Choosing operators to bound an observable: 4 electrons in 4 orbitals of metaboric acid with its B–O3 bond stretched to 1.85 Å

Metaboric acid (BHO₂, SMILES OB=O, with its heavy atoms numbered from the left), with its B–O3 bond stretched from 1.20 to 1.85 Å. It lies in the xy plane. We keep 4 electrons in 4 atom-centred combinations of RHF/def2-SVP orbitals, and freeze the other 18. They are 1 = sp(B→O3), 2 = p(O3→B), 3 = px(O3), 4 = p(B).

Let a_p and b_p remove an up and a down electron from orbital p, and E_pq = a_p†a_q + b_p†b_q. Then H = Σ h_pq E_pq + ½ Σ (pq|rs) (E_pq E_rs − δ_qr E_ps) is defined by these rounded integrals, with h_pq = h_qp and (pq|rs) = (qp|rs) = (rs|pq). Any others are set to zero. That can drop small repulsion integrals, apart from their mean field, which we add to h. With that and the rounding, this H is only a model of the active space. Energies are in millihartree.
h11 = −1584, h22 = −2180, h33 = −2043, h44 = −1160, h12 = −174, h13 = −2, h14 = −5, h24 = −4, h34 = −49
(11|11) = 580, (11|22) = 379, (11|33) = 336, (11|44) = 470, (22|22) = 878, (22|33) = 734, (22|44) = 279, (33|33) = 775, (33|44) = 260, (44|44) = 482
(12|12) = 10, (13|13) = 3, (14|14) = 80, (23|23) = 47, (34|34) = 2
(11|12) = 19, (22|12) = −28, (22|14) = 3, (22|24) = −2, (22|34) = −8, (33|12) = −27, (33|14) = 3, (33|34) = −10, (44|12) = 9, (44|14) = 5, (44|34) = −7
(12|34) = 3, (13|14) = 6, (14|23) = 9, (14|24) = 2

E₀ is the lowest energy of this finite-basis H for 4 electrons with total spin 0. ⟨H⟩ is linear in the moments γ_pq = ⟨E_pq⟩ and Γ(pq|rs) = ⟨E_pq E_rs⟩ − δ_qr γ_ps, the spin-free one- and two-electron reduced density matrices (RDMs). As H is real, we can take the state to be real, with γ_pq = γ_qp and Γ(pq|rs) = Γ(rs|pq) = Γ(qp|sr). Minimizing ⟨H⟩ over all values of the moments that meet a chosen set of necessary conditions is a semidefinite program, and gives a lower bound (the variational 2-RDM method, or bootstrap).

Our operators are the excitations E_pq, the triplet excitations M_pq = √6 b_p†a_q, the singlet pairs S_pq = b_q a_p + b_p a_q, the triplet pairs T_pq = √6 a_q a_p, the hole pairs S† and T†, and c_p = √2 a_p and c†. The square roots only clear fractions. Averaging a state over all directions of its spin leaves γ and Γ unchanged, so we always do so, for trial states too. Then γ and Γ determine the averages of our operators' products. Normal ordering gives
⟨E_pq†E_rs⟩ = δ_pr γ_qs + Γ(qp|rs)
⟨M_pq†M_rs⟩ = 3δ_pr γ_qs − Γ(qp|rs) − 2Γ(qs|rp)
⟨S_pq†S_rs⟩ = Γ(pr|qs) + Γ(ps|qr)
For holes, add 2δ_pq w_rs + 2δ_rs w_pq − δ_ps w_rq − δ_rq w_ps to each Γ(pq|rs), where w = δ − γ.

The N-representability conditions that we impose are:
- Sum rules, two for the number of electrons and one for the total spin: Σ γ_pp = 4, Σ_r Γ(pq|rr) = 3γ_pq and Σ_r Γ(pr|rq) = 0.
- Box bounds: 0 ≤ γ_pp ≤ 2, 0 ≤ Γ(pp|qq) ≤ 4, and any other γ is within ±1 and Γ within ±2.
- ⟨A†A⟩ ≥ 0 for each single operator A above.
- The square O†O has ⟨O†O⟩ ≥ 0 for every real combination O of the operators in a chosen basis, so that their moment matrix ⟨A†B⟩ is positive semidefinite. It has a block for each type of operator, and the constant 1 counts as type E. Complete blocks give the P (S, T), Q (S†, T†) and G (E, M) conditions.

This H is small enough to diagonalize, so we do that first. To make a trial state, we take the main kets of the exact lowest state, and optimize and round their amplitudes. This trial state, which we don't normalize, gives an upper bound. In its kets, pq creates the singlet pair a_p†b_q† + a_q†b_p†, and pp creates a_p†b_p†.
ψ = 50|11 33⟩ + 50|12 33⟩ + 28|12 34⟩ + 27|22 33⟩ + 24|22 34⟩ + 11|11 34⟩ − 7|11 22⟩ + 7|22 44⟩ + 5|14 23⟩ − 5|33 44⟩ + 4|12 44⟩
Its energy is U ≈ −5014.903. The orbitals hold 1.07, 0.94, 1.65 and 0.34 electrons. By the gap we mean U minus the lower bound, and by a gain or loss a rise or fall of the lower bound. We also solve with complete blocks beforehand, and use that bound and E₀ to judge our progress and decide when to stop.

We want to bound X = γ34 in the lowest state with this number and spin. It is the bond order between orbitals 3 and 4, and is 0.66 in ψ. That lowest state has ⟨H⟩ ≤ U, so we add that to the conditions, and find the least and the greatest X that they allow. We start from 16 operators, and add 6 by a greedy search for the energy's bound. That gives this basis:
Complete blocks: S, T
Block E: 1, E11, E21, E22, E33, E34

We first find the interval that complete blocks allow, so that we can stop if ours gets nearly as narrow. At each step we look for single operators or groups of up to three that would rule out the solution at either end, and shortlist them by cheap estimates that use ψ. We try each candidate by solving for both ends again, and keep the one that narrows the interval most per operator. Those that we show or work through are picked afterwards: the winner, the best for each end and for the energy, and a sample that favours the better ones. We give each with the lowest eigenvalue that its block would have at each end's solution, and with what it would gain for the energy's own lower bound. The ends are rounded outwards, and their rises and falls follow from the rounded ends. Choices are made before rounding, and ties or very near ties are broken arbitrarily. Gains, losses and computed bounds follow from the rounded gaps, so a very small gain or loss shows as zero. Moments, matrix entries, weights and other diagnostics are each rounded from unrounded values, so they can disagree in the last digits, or show as zero when small. Numbers are computed in floating point unless they are called proved. Proved bounds are also rounded outwards, and the proof rounds U up. By the minimizer we mean the optimal moments, taken near their analytic centre if they aren't unique.

Step 1. Now −0.031 ≤ X ≤ 0.977, and the gap is 89.4. We try 17 candidates, and show 6.
The solution with the least X has Γ(12|34) = −0.11 (0.87 in ψ; coefficient 6 in ⟨H⟩, counting every term with this moment), γ11 = 1.16, γ44 = 0.26, Γ(11|22) = 0.98, Γ(12|21) = 0.53, Γ(14|32) = −0.32, Γ(33|44) = 0.26 and Γ(34|43) = 0.25. For O = M34 − 0.5 M21,
⟨O†O⟩ = [3γ44 − 2Γ(33|44) − Γ(34|43)] + 0.25[3γ11 − 2Γ(11|22) − Γ(12|21)] + [Γ(12|34) + 2Γ(14|32)] = 0.01 + 0.25 − 0.75 = −0.49, against 0.52 in ψ.
add | eigenvalue at the least X | at the greatest | rise of the least X | fall of the greatest | gain for the energy
E12 | −0.24 | −0.044 | 0.116 | 0.012 | 22.5
E13 | −0.00052 | −0.0091 | 0.000 | 0.001 | 0.9
E14 | −0.00064 | −0.0089 | 0.000 | 0.001 | 1.0
E43 | −0.0015 | −0.0048 | 0.001 | 0.011 | 12.4
M13, M32, M42 | −0.33 | −1.7 | 0.001 | 0.027 | 19.0
M21, M34 | −0.40 | −0.41 | 0.034 | 0.003 | 0.0
We keep E12, which moves an electron from p(O3→B) to sp(B→O3).

Step 2. Now 0.085 ≤ X ≤ 0.965, and the gap is 66.9. We try 15 candidates, and show 5.
The solution with the least X has Γ(13|23) = −0.75 (0.05 in ψ; coefficient 0 in ⟨H⟩) and Γ(23|23) = −0.70 (−0.06 in ψ; coefficient 47 in ⟨H⟩). For A = S33†, B = S12† and C = S22†,
⟨A†A⟩ = 4 − 4γ33 + 2Γ(33|33) = 0.14
⟨A†B⟩ = 2Γ(13|23) = −1.50, ⟨B†B⟩ = 2 − γ11 − γ22 + Γ(11|22) + Γ(12|21) = 1.23
⟨A†C⟩ = 2Γ(23|23) = −1.40, ⟨B†C⟩ = −2γ12 + 2Γ(12|22) = −1.13, ⟨C†C⟩ = 4 − 4γ22 + 2Γ(22|22) = 1.13
So O = A + 0.7B + 0.7C has ⟨O†O⟩ = −3.9, against 0.09 in ψ.
add | at the least | at the greatest | rise | fall | energy
E14 | −0.00040 | −0.013 | 0.000 | 0.000 | 0.5
E31 | −0.067 | −0.0055 | 0.000 | 0.000 | 0.5
M13, M32, M42 | −1.1 | −1.6 | 0.024 | 0.034 | 25.1
M33, M44 | −0.10 | −1.0 | 0.015 | 0.011 | 2.1
S12†, S22†, S33† | −2.0 | −1.3 | 0.224 | 0.044 | 38.3
We keep S12†, S22† and S33†.

Step 3. Now 0.309 ≤ X ≤ 0.921, and the gap is 28.62. We try 22 candidates, and show 6.
The solution with the least X has Γ(13|24) = −0.23 (0.06 in ψ; coefficient 0 in ⟨H⟩) and Γ(23|24) = −0.13 (0.01 in ψ; coefficient 0 in ⟨H⟩). For A = S12†, B = S22† and C = S34†,
⟨A†A⟩ = 2 − γ11 − γ22 + Γ(11|22) + Γ(12|21) = 1.26
⟨A†B⟩ = −2γ12 + 2Γ(12|22) = −1.19, ⟨B†B⟩ = 4 − 4γ22 + 2Γ(22|22) = 1.14
⟨A†C⟩ = Γ(13|24) + Γ(14|23) = −0.46, ⟨B†C⟩ = 2Γ(23|24) = −0.26, ⟨C†C⟩ = 2 − γ33 − γ44 + Γ(33|44) + Γ(34|43) = 0.38
So O = A + B + C has ⟨O†O⟩ = −1.0, against 1.0 in ψ.
add | at the least | at the greatest | rise | fall | energy
E23 | −0.030 | −0.0012 | 0.001 | 0.000 | 0.33
E24 | −0.018 | −0.0054 | 0.001 | 0.000 | 0.35
E31 | −0.0014 | −0.0076 | 0.000 | 0.000 | 0.42
S11†, S34† | −0.61 | −1.2 | 0.077 | 0.051 | 8.17
S11†, S34†, S44† | −0.73 | −1.4 | 0.118 | 0.060 | 12.89
S34† | −0.35 | −0.56 | 0.034 | 0.023 | 4.35
We keep S11† and S34†.

Step 4. Now 0.386 ≤ X ≤ 0.870, and the gap is 20.45. We try 19 candidates, and show 6.
The solution with the least X has Γ(11|13) = 0.34 (0.00 in ψ; coefficient 0 in ⟨H⟩), Γ(13|33) = −0.45 (0.00 in ψ; coefficient 0 in ⟨H⟩), Γ(11|33) = 2.25 (1.86 in ψ), γ11 = 1.20, γ13 = 0.05, γ33 = 1.83, Γ(11|11) = 0.62, Γ(13|31) = −1.18 and Γ(33|33) = 1.70. For O = E11 − 0.9 E13 − 0.7 E33,
⟨O†O⟩ = [γ11 + Γ(11|11)] + 0.81[γ33 + Γ(13|31)] + 0.49[γ33 + Γ(33|33)] − 1.8[γ13 + Γ(11|13)] − 1.4Γ(11|33) + 1.26Γ(13|33) = 1.82 + 0.53 + 1.73 − 0.70 − 3.15 − 0.57 = −0.34, against 1.0 in ψ.
add | at the least | at the greatest | rise | fall | energy
E13 | −0.38 | −0.056 | 0.002 | 0.001 | 0.50
E23 | −0.078 | −0.13 | 0.001 | 0.001 | 0.44
E43 | −0.000041 | −0.0051 | 0.000 | 0.011 | 0.23
M33, M44 | −0.16 | −0.47 | 0.034 | 0.021 | 3.58
S13†, S23† | −1.5 | −1.4 | 0.002 | 0.009 | 0.59
S44† | −0.19 | −0.28 | 0.041 | 0.009 | 4.72
We keep S44†, which puts a singlet pair into p(B).

Step 5. Now 0.427 ≤ X ≤ 0.861, and the gap is 15.73. We try 19 candidates, and show 9.
The solution with the least X has Γ(33|33) = 1.672 (1.33 in ψ), γ44 = 0.184 (0.34 in ψ), γ33 = 1.816, Γ(33|44) = 0.18, Γ(34|43) = 0.184 and Γ(44|44) = 0.036. For O = M33 + M44,
⟨O†O⟩ = [3γ33 − 3Γ(33|33)] + [3γ44 − 3Γ(44|44)] − 2[Γ(33|44) + 2Γ(34|43)] = 0.43 + 0.44 − 1.10 = −0.23, against 0.048 in ψ.
add | at the least | at the greatest | rise | fall | energy
E13 | −0.56 | −0.093 | 0.003 | 0.003 | 0.53
E14 | −0.076 | −0.10 | 0.003 | 0.003 | 0.60
E32 | −0.66 | −0.29 | 0.004 | 0.003 | 0.66
E43 | −0.0061 | −0.0059 | 0.002 | 0.016 | 0.34
M33, M44 | −0.12 | −0.42 | 0.023 | 0.020 | 1.71
S13†, S23† | −2.3 | −1.6 | 0.005 | 0.016 | 0.98
S14† | −0.035 | −0.046 | 0.004 | 0.002 | 0.66
S23† | −1.4 | −0.92 | 0.004 | 0.004 | 0.77
S24† | −0.15 | −0.43 | 0.003 | 0.002 | 0.49
We keep M33 and M44.

Step 6. Now 0.450 ≤ X ≤ 0.841, and the gap is 14.02. We try 24 candidates, and show 7.
The solution with the greatest X has Γ(34|43) = 0.53 (0.31 in ψ; coefficient 2 in ⟨H⟩) and γ33 = 1.39 (1.65 in ψ). For A = M33, B = M44 and C = M14,
⟨A†A⟩ = 3γ33 − 3Γ(33|33) = 1.59
⟨A†B⟩ = −Γ(33|44) − 2Γ(34|43) = −1.60, ⟨B†B⟩ = 3γ44 − 3Γ(44|44) = 1.61
⟨A†C⟩ = −2Γ(13|34) − Γ(14|33) = 0.95, ⟨B†C⟩ = −3Γ(14|44) = 0.14, ⟨C†C⟩ = 3γ44 − 2Γ(11|44) − Γ(14|41) = 1.30
So O = A + 0.9B − 0.6C has ⟨O†O⟩ = −0.81, against 0.30 in ψ.
add | at the least | at the greatest | rise | fall | energy
E13, E23, E32 | −1.4 | −1.0 | 0.004 | 0.007 | 1.01
E14 | −0.12 | −0.22 | 0.003 | 0.006 | 0.82
E24 | −0.10 | −0.22 | 0.005 | 0.006 | 0.85
E43 | −0.025 | −0.010 | 0.003 | 0.014 | 0.30
M14 | −0.21 | −0.38 | 0.004 | 0.007 | 0.96
M32 | −1.2 | −0.76 | 0.004 | 0.006 | 0.96
S13†, S23† | −2.3 | −1.9 | 0.005 | 0.007 | 0.99
We keep E43, which moves an electron from px(O3) to p(B).

Step 7. Now 0.453 ≤ X ≤ 0.827, and the gap is 13.72. We try 21 candidates, and show 9.
The solution with the greatest X has Γ(13|33) = −0.44 (0.00 in ψ; coefficient 0 in ⟨H⟩) and Γ(33|33) = 0.90 (1.33 in ψ). For A = E11, B = E33, C = E13 and D = E21,
⟨A†A⟩ = γ11 + Γ(11|11) = 1.21
⟨A†B⟩ = Γ(11|33) = 1.43, ⟨B†B⟩ = γ33 + Γ(33|33) = 2.32
⟨A†C⟩ = γ13 + Γ(11|13) = 0.25, ⟨B†C⟩ = Γ(13|33) = −0.44, ⟨C†C⟩ = γ33 + Γ(13|31) = 0.82
⟨A†D⟩ = Γ(11|12) = 0.40, ⟨B†D⟩ = Γ(12|33) = 1.30, ⟨C†D⟩ = Γ(12|13) = 0.21, ⟨D†D⟩ = γ11 + Γ(12|21) = 1.58
So O = A − B − 0.8C + 0.6D has ⟨O†O⟩ = −0.62, against 0.64 in ψ.
add | at the least | at the greatest | rise | fall | energy
E13 | −0.66 | −0.41 | 0.004 | 0.006 | 0.88
E13, E23, E31 | −1.5 | −1.2 | 0.005 | 0.006 | 1.02
E14 | −0.17 | −0.33 | 0.004 | 0.006 | 0.83
E24 | −0.12 | −0.31 | 0.005 | 0.006 | 0.87
M14 | −0.23 | −0.38 | 0.005 | 0.006 | 0.95
M42 | −0.039 | −0.26 | 0.004 | 0.006 | 0.93
S13† | −1.8 | −1.3 | 0.005 | 0.006 | 0.92
S23† | −1.4 | −1.2 | 0.005 | 0.006 | 0.93
S24† | −0.32 | −0.81 | 0.004 | 0.006 | 0.79
We keep E24, which moves an electron from p(B) to p(O3→B).

Step 8. Now 0.458 ≤ X ≤ 0.821, and the gap is 12.85. We try 27 candidates, and show 12.
The solution with the least X has Γ(11|33) = 2.20 (1.86 in ψ) and Γ(11|13) = 0.14 (0.00 in ψ; coefficient 0 in ⟨H⟩). For A = E13, B = E11, C = E23 and D = E33,
⟨A†A⟩ = γ33 + Γ(13|31) = 0.76
⟨A†B⟩ = γ13 + Γ(11|13) = 0.17, ⟨B†B⟩ = γ11 + Γ(11|11) = 1.73
⟨A†C⟩ = Γ(13|32) = −0.79, ⟨B†C⟩ = Γ(11|23) = 0.12, ⟨C†C⟩ = γ33 + Γ(23|32) = 1.05
⟨A†D⟩ = Γ(13|33) = −0.18, ⟨B†D⟩ = Γ(11|33) = 2.20, ⟨C†D⟩ = Γ(23|33) = −0.15, ⟨D†D⟩ = γ33 + Γ(33|33) = 3.41
So O = A − 0.9B + 0.8C + 0.6D has ⟨O†O⟩ = −0.42, against 0.45 in ψ.
add | at the least | at the greatest | rise | fall | energy
E13 | −0.13 | −0.0024 | 0.000 | 0.000 | 0.14
E13, E23 | −0.32 | −0.027 | 0.000 | 0.009 | 0.57
E14 | −0.029 | −0.018 | 0.000 | 0.001 | 1.34
E14, E31, E32 | −0.25 | −0.055 | 0.008 | 0.014 | 3.08
E14, E31, E41 | −0.25 | −0.049 | 0.009 | 0.007 | 2.49
E23 | −0.045 | −0.0012 | 0.000 | 0.000 | 0.04
M13 | −0.071 | −0.0027 | 0.000 | 0.000 | 0.11
M13, M23 | −0.54 | −0.019 | 0.000 | 0.000 | 0.12
M23, M34 | −0.12 | −0.0023 | 0.006 | 0.001 | 0.44
M32 | −0.22 | −0.00055 | 0.000 | 0.000 | 0.13
M34 | −0.035 | −0.0023 | 0.005 | 0.001 | 0.42
S14† | −0.0038 | −0.0020 | 0.000 | 0.000 | 0.11
We keep E14, E31 and E32.

Step 9. Now 0.466 ≤ X ≤ 0.807, and the gap is 9.77. We try 26 candidates, and show 11.
The solution with the least X has γ44 = 0.20 (0.34 in ψ). For A = M34, B = M11 and C = M44,
⟨A†A⟩ = 3γ44 − 2Γ(33|44) − Γ(34|43) = 0.0438
⟨A†B⟩ = −Γ(11|34) − 2Γ(13|41) = 0.275, ⟨B†B⟩ = 3γ11 − 3Γ(11|11) = 1.86
⟨A†C⟩ = −3Γ(34|44) = −0.058, ⟨B†C⟩ = −Γ(11|44) − 2Γ(14|41) = 0.13, ⟨C†C⟩ = 3γ44 − 3Γ(44|44) = 0.57
So O = A − 0.16B + 0.1C has ⟨O†O⟩ = −0.0066, against 0.034 in ψ.
add | at the least | at the greatest | rise | fall | energy
E13 | −0.0078 | −0.014 | 0.002 | 0.006 | 0.20
E13, E23, E41 | −0.025 | −0.036 | 0.010 | 0.017 | 1.12
E23, E41, E42 | −0.032 | −0.037 | 0.009 | 0.018 | 1.56
E41, E42 | −0.023 | −0.032 | 0.005 | 0.015 | 1.06
M11, M31, M34 | −0.042 | −0.016 | 0.006 | 0.002 | 0.30
M11, M34 | −0.038 | −0.016 | 0.006 | 0.002 | 0.29
M34 | −0.023 | −0.0077 | 0.005 | 0.001 | 0.23
M43 | −0.0012 | −0.0037 | 0.001 | 0.000 | 0.07
S13†, S14† | −0.050 | −0.019 | 0.004 | 0.001 | 0.06
S14† | −0.00069 | −0.00043 | 0.000 | 0.000 | 0.01
S23† | −0.0016 | −0.00070 | 0.000 | 0.000 | 0.00
We keep E41 and E42.

We have added 16 operators. We stop here to keep the program small. A greedy search for the energy's bound, in which we allow larger groups, would have added E12, E14, E24, E31, E32, E41, E43, M11, M22, M31, S11†, S12†, S22†, S33†, S34† and S44† instead.
basis | least X | greatest X | energy's gap
chosen for X | 0.47 | 0.80 | 8.71
chosen for the energy | 0.47 | 0.81 | 9.43
complete | 0.49 | 0.77 | 6.10

For a proof, we bound H + fX from below with our basis, where 1/|f| is about the multiplier of the energy condition at each end. The certificates, rounded to rational numbers and verified in exact arithmetic, prove that in every state with this number and spin:
⟨H⟩ + 80X ≥ −4977.3, so ⟨H⟩ ≤ −5014.9 gives X ≥ 0.47.
⟨H⟩ − 160X ≥ −5141.6, so ⟨H⟩ ≤ −5014.9 gives X ≤ 0.80.
So we have proved 0.47 ≤ X ≤ 0.80 in the lowest state of this H with this number and spin. The exact state from our earlier diagonalization has X ≈ 0.66.